Can H₄³⁺ as a piece of the diamond lattice hold together at any size?

Nuclei 1–4, each of charge 1, are fixed at (0,1,0), (1,0,1), (2,1,2) and (3,2,1), in units of a/√3. An electron in ℝ³, at distances r₁, …, r₄ from them, has H = −½Δ − 1/r₁ − 1/r₂ − 1/r₃ − 1/r₄ in atomic units. Does its ground energy E(a), plus the nuclear repulsion, ever fall below hydrogen's −0.5? If the charges are multiplied by t, below which t* does some size fall under the scaled atom's −0.5t²?

Bounds are rounded outwards (lower ones down, upper ones up), with coefficients of −1/a² rounded up and sizes after "up to" rounded down. The gap comes from the printed bounds.

The point group C₂ makes the sites within {1,4} and {2,3} equivalent. The repulsion is u/a with u = 3/1 + 2/1.63 + 1/1.91, which with exact distances is between 4.74 and 4.75. So H₄³⁺ can be bound only where B = a(−0.5 − E) exceeds u.

Large a. For any vector field F, ‖∇ψ + Fψ‖² ≥ 0 shows that E is above the least value of W = potential + ½div F − ½F². Take F radial, of size Z(1 − r²/(0.5a)²), within 0.5a of each nucleus Z, and zero elsewhere. There the other charges Z′, at distances xa, attract by at most Φ/a + Gr/a², with Φ = Σ Z′/x and G = Σ Z′/(x(x − 0.5)). So W ≥ −Z²/2 − Φ/a − Gr/a² + (Z²r²/2 − 2Zr)/(0.5a)². Minimizing over r leaves −Z²/2 − Φ/a − (2 + 0.25G/Z)²/(0.5a²). Outside, W is harmonic, and it jumps up on leaving a sphere, so it is no lower. With exact distances and Φ and G rounded up, E is above the least of these:
site 1: Φ = 1/1 + 1/1.63 + 1/1.91 ≈ 2.14 and G = 1/(1×0.5) + 1/(1.63×1.13) + 1/(1.91×1.41) ≈ 2.91, giving −0.5 − 2.14/a − 14.9/a²;
site 2: Φ = 2/1 + 1/1.63 ≈ 2.62 and G = 2/(1×0.5) + 1/(1.63×1.13) ≈ 4.55, giving −0.5 − 2.62/a − 19.7/a².

Small a. E rises with a (Lieb–Simon) from the united atom's −8, so B ≤ u up to a = 4.74/7.5 ≥ 0.63. Birman–Schwinger floors carry that on. They keep 8 shells of Sturmians a site, and overstate the attraction by giving all later shells the next one's strength, 1/9:
E(0.63) ≥ −4.05 covers a ≤ 4.74/3.55, so up to 1.3.
E(1.3) ≥ −2.63 covers a ≤ 4.74/2.13, so up to 2.2.
E(2.2) ≥ −1.84 covers a ≤ 4.74/1.34, so up to 3.5.
E(3.5) ≥ −1.34 covers a ≤ 4.74/0.84, so up to 5.6.
E(5.6) ≥ −1.03 covers a ≤ 4.74/0.53, so up to 8.9.
E(8.9) ≥ −0.91 covers a ≤ 4.74/0.41, so up to 11.
From 11 on, the large-a formula gives B ≤ 4.5 ≤ 4.74. So no size of this H₄³⁺ is bound. With 1, 2, 3, 4 and 6 shells the steps only get to 1.6, 3, 4.5, 6 and 8.9. It takes 6 steps with 8 shells (1.5 s) and 6 steps with 11 shells (8.1 s).

Charges times t, at size a/t, have t² times the energy and t³ times the repulsion, so t* = sup B/u. (Below it the cluster beats one atom and bare nuclei, though it may still break up in other ways.) The floors below use 11 shells, or where starred Neumann bracketing with a sphere around each nucleus. Between rows E rises, and a²E lies above its chord, being a minimum of functions linear in a. That gives a ceiling on B throughout the stretch from the row before. The last column, from Gaussians, is uncertified.
a | E ≥ | B ≤ | B ≤, throughout | B ≈
0.5 | −4.548 | 2.03 | 2.28 | 2.02
1 | −3.101 | 2.61 | 2.61 | 2.60
1.5 | −2.387 | 2.84 | 2.84 | 2.83
2 | −1.961 | 2.93 | 2.93 | 2.92
2.5 | −1.679 | 2.95 | 2.96 | 2.94
3 | −1.479 | 2.94 | 2.96 | 2.92
4 | −1.219 | 2.88 | 2.95 | 2.85
5 | −1.065 | 2.83 | 2.89 | 2.76
6 | −0.9694 | 2.82 | 2.85 | 2.70
8 | −0.8682 | 2.95 | 2.98 | 2.64
10 | −0.8220 | 3.22 | 3.22 | 2.62
12 | −0.7998 | 3.60 | 3.60 | 2.62
15 | −0.7583* | 3.88 | 3.88 | 2.61
20 | −0.6765* | 3.53 | 3.92 | 2.61
Beyond 20, the large-a formula gives B ≤ 3.61. At a = 2.5 a Sturmian trial function has E ≤ −1.67, so B reaches 2.92. The ceiling 3.92 comes from 15 ≤ a ≤ 20, where B is really about 2.61, so most of the slack there is in the floors. So 2.92/4.75 ≤ t* ≤ 3.92/4.74, or t* is in [0.614, 0.828], a gap of 35% of the lower end.